Three-index conditions on a few orbitals: cyanophosphaethyne (PCCN) with C1–C2 at 1.6 Å, (10e, 10o)

The model geometry is linear, with these bond lengths in Å: C1–P 1.55; C1–C2 1.37; C2–N 1.17. From there C1–C2 is set to 1.6 Å, the pieces moving rigidly. H is the Coulomb Hamiltonian of 10 electrons in the 10 natural orbitals of a ¹A₁ CASSCF/cc-pVDZ solution, with 12 inner orbitals (10 a₁, 1 b₁, 1 b₂) kept full. This finite model is defined by its integrals in double precision, and its lower bounds say nothing about the continuum.

Orbitals (C2v labels; main atomic weights):
1 (a₁): σ(C1–C2); C1 2p 31%, C2 2p 28%, C2 2s 24%
2 (b₁), 3 (b₂): π(C1–C2, C2–N); C2 2p 44%, N 2p 40%
4 (b₁), 5 (b₂): π(C1–P); P 3p 43%, C1 2p 39%
6 (b₁), 7 (b₂): π*(C1–P); P 3p 42%, C1 2p 30%
8 (b₁), 9 (b₂): π*(C1–C2, C2–N); C2 2p 42%, N 2p 30%
10 (a₁): σ*(C1–C2); C2 2s 30%, C1 2p 27%, C1 2s 22%

The determinant Φ with occupations |2222200000⟩ lies at −470.8323 hartree. E is H's lowest singlet eigenvalue, in millihartree (mEh) from there, and −E will be called the correlation energy. On which orbitals must T1 and T2′ be imposed to mend the DQG lower bound?

Energy bounds are rounded outwards (lower ones down, upper ones up). The gaps and percentages that follow come from the printed numbers.

⟨H⟩ is linear in the one- and two-electron density matrices (the moments), so its minimum under conditions that every state obeys is a lower bound, here certified in interval arithmetic. The minimizing moments are called the optimum. With annihilators a, occupations n = a†a and their total N, ⟨B†B⟩ ≥ 0 for any linear combination B of monomials aa (D), a†a† (Q) or a†a (G). For aaa (T1) or a†aa (T2), the three-electron terms cancel in ⟨B†B + BB†⟩ ≥ 0. T2′ is ⟨B†B + CC†⟩ ≥ 0, where C is of type a†aa and B adds single annihilators to it. The moments are spin-invariant, and obey the sum rules ⟨X(N − 10)⟩ = ⟨XS_z⟩ = 0 for X = 1 or a†a.

Full CI (5,068 ¹A₁ functions) gives a state Ψ with the leading weights |2222200000⟩ 0.838, |2221111000⟩ 0.016, |2220220000⟩ 0.014, |2222002000⟩ 0.014, |2121210100⟩ 0.0089, |2212101010⟩ 0.0089 and occupations 1.967, 1.932, 1.932, 1.909, 1.909, 0.097, 0.097, 0.063, 0.063, 0.033. Ψ proves E ≤ −190.16 and is numerically exact, so a lower bound's gap to that is its own slack. DQG gives E ≥ −219.1 in 1.3 s, a gap of 28.94 mEh, or 15% of the correlation energy.

Restricted to k orbitals, T1 and T2′ are matrices with one row for each operator, or k(2k² − k + 1) spin-adapted rows. The DQG optimum, with (uncertified) occupations 1.951, 1.923, 1.923, 1.890, 1.890, 0.115, 0.115, 0.072, 0.072, 0.049, violates them by over 10⁻⁵ on 6 of the 45 pairs, 55 of the 120 triples and 173 of the 210 quadruples of orbitals. An eigenvalue is the least value of a condition's mean square over B with coefficients of norm 1. Each line below adds the conditions on one of the most violated sets to DQG, or on all sets of a size at once, as separate matrices.
orbitals | rows | lowest eigenvalue | E ≥ | DQG gap closed
{4,7} | 14 | −0.0046 | −219.1 | 0%
{5,6} | 14 | −0.0046 | −219.1 | 0%
{4,7,10} | 48 | −0.0069 | −219.1 | 0%
{5,6,10} | 48 | −0.0069 | −219.1 | 0%
{2,5,6} | 48 | −0.0063 | −219.1 | 0%
{4,5,6,7} | 116 | −0.018 | −218.9 | 0.7%
{1,4,6,10} | 116 | −0.013 | −217.0 | 7.3%
{1,5,7,10} | 116 | −0.013 | −217.0 | 7.3%
{4,7,8,10} | 116 | −0.0085 | −219.0 | 0.3%
all pairs | 630 | – | −219.0 | 0.3%
all triples | 5760 | – | −218.2 | 3.1%

Now grow the best of those quadruples, 1 [σ(C1–C2)], 4 [π(C1–P)], 6 [π*(C1–P)] and 10 [σ*(C1–C2)], by adding each time the orbital that exposes the lowest eigenvalue. The DQG optimum violates T1 on the set. For B = a₁₀↑a₆↓a₁↑ (braces are anticommutators), {B†, B} = n₁↑n₆↓n₁₀↑ + (1−n₁↑)(1−n₆↓)(1−n₁₀↑) = 1 − n₁↑ − n₆↓ − n₁₀↑ + n₁↑n₆↓ + n₁↑n₁₀↑ + n₆↓n₁₀↑ has the mean 0.004 in Ψ, but −0.003 in that optimum.
The DQG optimum violates T2′ on the set. Take B₁ = a†₄↓a₆↑a₁↑ and B₂ = a†₁↓a₁₀↑a₁↑.
rounded mean of | Ψ | DQG
{B₁†, B₁} = n₁↑(1−n₄↓)n₆↑ + (1−n₁↑)n₄↓(1−n₆↑) = n₄↓ − n₁↑n₄↓ + n₁↑n₆↑ − n₄↓n₆↑ | 0.0383 | 0.0360
{B₂†, B₂} = n₁↑(1−n₁↓)n₁₀↑ + (1−n₁↑)n₁↓(1−n₁₀↑) | 0.0049 | 0.0007
{B₁†, B₂} = −[n₁↑ + (1−n₁↑)]a†₁↓a†₆↑a₁₀↑a₄↓ = −a†₁↓a†₆↑a₁₀↑a₄↓ | −0.0082 | −0.0134
In the last column the cross term's size exceeds the Cauchy–Schwarz limit √(0.0360×0.0007) = 0.0050. For B = B₁ + 2B₂, ⟨B†B + BB†⟩ = 0.0360 + 4×0.0007 − 4×0.0134 = −0.0148, against 0.0251 in Ψ. With 116 rows on {1,4,6,10} (1.4 s), E ≥ −217.0: 7.3% of the DQG gap is closed.

Adding orbital 2, 3, 5, 7, 8 or 9 would expose an eigenvalue of −0.0055, −0.0035, −0.0049, −0.0074, −0.0062 or −0.0047, so 7 [π*(C1–P)] is next. The previous optimum violates T1 on the enlarged set. For B = a₁₀↑a₇↓a₁↑, {B†, B} = n₁↑n₇↓n₁₀↑ + (1−n₁↑)(1−n₇↓)(1−n₁₀↑) = 1 − n₁↑ − n₇↓ − n₁₀↑ + n₁↑n₇↓ + n₁↑n₁₀↑ + n₇↓n₁₀↑ has the mean 0.004 in Ψ, but −0.004 in that optimum.
The previous optimum violates T2′ on the enlarged set. Take B₁ = n₁₀↑a₇↑, B₂ = n₁₀↓a₇↑ and B₃ = a†₁₀↓a₁₀↑a₇↓.
rounded mean of | Ψ | optimum
{B₁†, B₁} = n₇↑n₁₀↑ + (1−n₇↑)n₁₀↑ = n₁₀↑ | 0.0163 | 0.0240
{B₂†, B₂} = n₇↑n₁₀↓ + (1−n₇↑)n₁₀↓ | 0.0163 | 0.0240
{B₃†, B₃} = n₇↓n₁₀↑(1−n₁₀↓) + (1−n₇↓)(1−n₁₀↑)n₁₀↓ | 0.0073 | 0.0023
{B₁†, B₂} = n₇↑n₁₀↑n₁₀↓ + (1−n₇↑)n₁₀↑n₁₀↓ = n₁₀↑n₁₀↓ | 0.0100 | 0.0177
{B₁†, B₃} = a†₁₀↓a₁₀↑a₇↓a†₇↑a†₁₀↑a₁₀↑ = −a†₇↑a†₁₀↓a₁₀↑a₇↓ | 0.0009 | −0.0040
{B₂†, B₃} = a†₇↑a†₁₀↓a₁₀↓a†₁₀↓a₁₀↑a₇↓ = a†₇↑a†₁₀↓a₁₀↑a₇↓ | −0.0009 | 0.0040
For B = B₁ − B₂ + 2B₃, the last column gives ⟨B†B + BB†⟩ = 0.0240 + 0.0240 + 4×0.0023 − 2×0.0177 − 4×0.0040 − 4×0.0040 = −0.0102, against 0.0490 in Ψ. With 230 rows on {1,4,6,7,10} (1.7 s), E ≥ −216.6: 8.6% of the DQG gap is closed.

Adding orbital 2, 3, 5, 8 or 9 would expose an eigenvalue of −0.0069, −0.0039, −0.021, −0.0065 or −0.0070, so 5 [π(C1–P)] is next. The previous optimum violates T1 on the enlarged set. Take B₁ = a₁₀↓a₁₀↑a₅↑ and B₂ = a₁₀↑a₇↓a₁↑.
rounded mean of | Ψ | optimum
{B₁†, B₁} = n₅↑n₁₀↑n₁₀↓ + (1−n₅↑)(1−n₁₀↑)(1−n₁₀↓) = 1 − n₅↑ − n₁₀↑ − n₁₀↓ + n₅↑n₁₀↑ + n₅↑n₁₀↓ + n₁₀↑n₁₀↓ | 0.0524 | 0.0517
{B₂†, B₂} = n₁↑n₇↓n₁₀↑ + (1−n₁↑)(1−n₇↓)(1−n₁₀↑) | 0.0036 | 0.0010
{B₁†, B₂} = −[n₁₀↑ + (1−n₁₀↑)]a†₅↑a†₁₀↓a₇↓a₁↑ = −a†₅↑a†₁₀↓a₇↓a₁↑ | 0.0082 | 0.0140
In the last column the cross term's size exceeds the Cauchy–Schwarz limit √(0.0517×0.0010) = 0.0072. For B = B₁ − 3B₂, ⟨B†B + BB†⟩ = 0.0517 + 9×0.0010 − 6×0.0140 = −0.0233, against 0.0356 in Ψ.
The previous optimum violates T2′ on the enlarged set. Take B₁ = a†₇↓a₁₀↓a₁₀↑ and B₂ = a†₅↑a₁₀↑a₁↑.
rounded mean of | Ψ | optimum
{B₁†, B₁} = (1−n₇↓)n₁₀↑n₁₀↓ + n₇↓(1−n₁₀↑)(1−n₁₀↓) = n₇↓ − n₇↓n₁₀↑ − n₇↓n₁₀↓ + n₁₀↑n₁₀↓ | 0.0555 | 0.0540
{B₂†, B₂} = n₁↑(1−n₅↑)n₁₀↑ + (1−n₁↑)n₅↑(1−n₁₀↑) | 0.0038 | 0.0002
{B₁†, B₂} = −[n₁₀↑ + (1−n₁₀↑)]a†₅↑a†₁₀↓a₇↓a₁↑ = −a†₅↑a†₁₀↓a₇↓a₁↑ | 0.0082 | 0.0140
In the last column the cross term's size exceeds the Cauchy–Schwarz limit √(0.0540×0.0002) = 0.0033. For B = B₁ − 3B₂, ⟨B†B + BB†⟩ = 0.0540 + 9×0.0002 − 6×0.0140 = −0.0282, against 0.0405 in Ψ. With 402 rows on {1,4,5,6,7,10} (2.1 s), E ≥ −214.1: 17% of the DQG gap is closed.

Adding orbital 2, 3, 8 or 9 would expose an eigenvalue of −0.0074, −0.0074, −0.0063 or −0.0063, so 2 [π(C1–C2, C2–N)] is next. With 644 rows on {1,2,4,5,6,7,10} (2.9 s), E ≥ −213.0: 21% of the DQG gap is closed.

Adding orbital 3, 8 or 9 would expose an eigenvalue of −0.014, −0.010 or −0.0099, so 3 [π(C1–C2, C2–N)] is next. With 968 rows on {1,2,3,4,5,6,7,10} (5.5 s), E ≥ −211.1: 28% of the DQG gap is closed.

Adding orbital 8 or 9 would expose an eigenvalue of −0.013 or −0.013, so 8 [π*(C1–C2, C2–N)] is next. With 1,386 rows on {1,2,3,4,5,6,7,8,10} (9.9 s), E ≥ −205.15: 48% of the DQG gap is closed.

Orbital 9 [π*(C1–C2, C2–N)] comes last. With 1,910 rows on {1,2,3,4,5,6,7,8,9,10} (24 s), E ≥ −192.88: 91% of the DQG gap is closed, and 2.72 mEh (1.4% of the correlation energy) is left.

So 9 of the 10 orbitals, with 73% of the rows, bring 53% of what all 10 gain.